Sum-rule bounds on the Van Vleck susceptibility of PS⁺

PS⁺ has a bond of 1.83 Å, with z pointing from P to S. Ĥ is the Coulomb Hamiltonian of 8 electrons (22 more are frozen) in 8 orbitals: 8σ² 9σ² 3π⁴ of Hartree–Fock (RHF) in aug-cc-pVDZ, and the 4 virtual combinations spanning their coupled response to a magnetic field along x. Its rounded integrals define a finite-basis problem, not the continuum one. Energies are in Eh, with totals counted from E(RHF) = −737.978 Eh. The Fock levels are 8σ −0.959 (53% on P), 9σ −0.741 (56% on P), 3π −0.704 (67% on S), v₁ −0.252 (66% on P), v₂ 0.118, v₃ 0.148 and v₄ 0.270. Percentages are uncertified weights of orbitals on atoms and, below, of vectors in excitations i → a of the RHF determinant (only the largest are listed).

ψ is the lowest of 480 ¹A₁ states (in C₂v). An excited state n, at ω above it, has strength s = |⟨n|L_x|ψ⟩|², with the electrons' angular momentum taken about the centre of nuclear charge. Bound ξ_xx = ½Σs/ω in atomic units, from the sums m_k = Σsωᵏ, which are expectation values in ψ, and a sharp floor under ω. Bounds are rounded outwards. Widths are taken from the printed bounds; other table entries, intermediate steps and diagnostics use unrounded values.

L_x takes ψ into 444 excited ¹B₂ states, as 63% 9σ → v₁, 16% 3π → v₂ and 9.7% 3π → v₄. The lowest (93% 9σ → v₁) has ω ≥ Δ = 0.208. Both ψ and Δ come from an untimed diagonalization, and are then verified. The sums are m₀ = 5.60487, m₁ = 2.22429, m₂ = 1.24377 and m₃ = 0.872248. Putting every ω at Δ gives Unsöld's ξ_xx ≤ ½m₀/Δ = 2.8024/0.208 ≈ 13.5. The mean is a₁ = m₁/m₀ = 0.39685, so by convexity ξ_xx ≥ 2.8024/0.39685 ≈ 7.06. With the variance b₁² = m₂/m₀ − a₁² ≈ 0.06442, the worst case is a 2×2 matrix with elements a₁, b₁ and a* that has one level at Δ. That needs a* = 0.208 + 0.06442/(0.39685 − 0.208) ≈ 0.5491, so ξ_xx ≤ 2.8024/(0.39685 − 0.06442/0.5491) ≈ 10.03. From m₃ the true element is a₂ ≈ 0.6519, and 2.8024/(0.39685 − 0.06442/0.6519) ≈ 9.40 is a lower bound again. In general the sums through m_2k fix k Lanczos steps, and ξ_xx = ½m₀/(a₁ − b₁²/(a₂ − b₂²/…)). As the derivatives of 1/ω alternate in sign, this is too low when cut off after a_k (Gauss), and too high when closed by the a* that puts a pole at Δ (Radau):
k | a_k | b_k | a* | ξ_xx ≥ | ≤ | width/middle
1 | 0.3968 | 0.2538 | 0.5491 | 7.06 | 10.03 | 35%
2 | 0.6519 | 0.2759 | 0.9486 | 9.40 | 9.87 | 4.9%
3 | 1.223 | 0.5018 | 1.127 | 9.744 | 9.835 | 0.93%
4 | 1.458 | 0.6032 | 1.308 | 9.810 | 9.830 | 0.20%
5 | 1.627 | 0.5838 | 1.275 | 9.8250 | 9.8288 | 0.039%
6 | 2.029 | 0.8153 | 1.090 | 9.8272 | 9.8284 | 0.012%

The 6 steps take 2 ms. At k = 2, Gauss puts the rounded strengths 4.060 at 0.240 and 1.544 at 0.808, and Radau 3.438 at 0.208, 1.964 at 0.651 and 0.204 at 1.139. The uncertified spectrum's main lines are 3.38 at 0.208 (93% 9σ → v₁), 0.394 at 0.510 (55% 8σ → v₁) and 0.492 at 0.550 (76% 3π → v₂). Radau's pole at Δ gives 84% of its bound, and the real level 83% of ξ_xx. The upper side has 7.5% of the unrounded slack.

For comparison, coupled Hartree–Fock with all electrons and all of aug-cc-pVDZ gives ξ_xx = 11.7 (uncertified).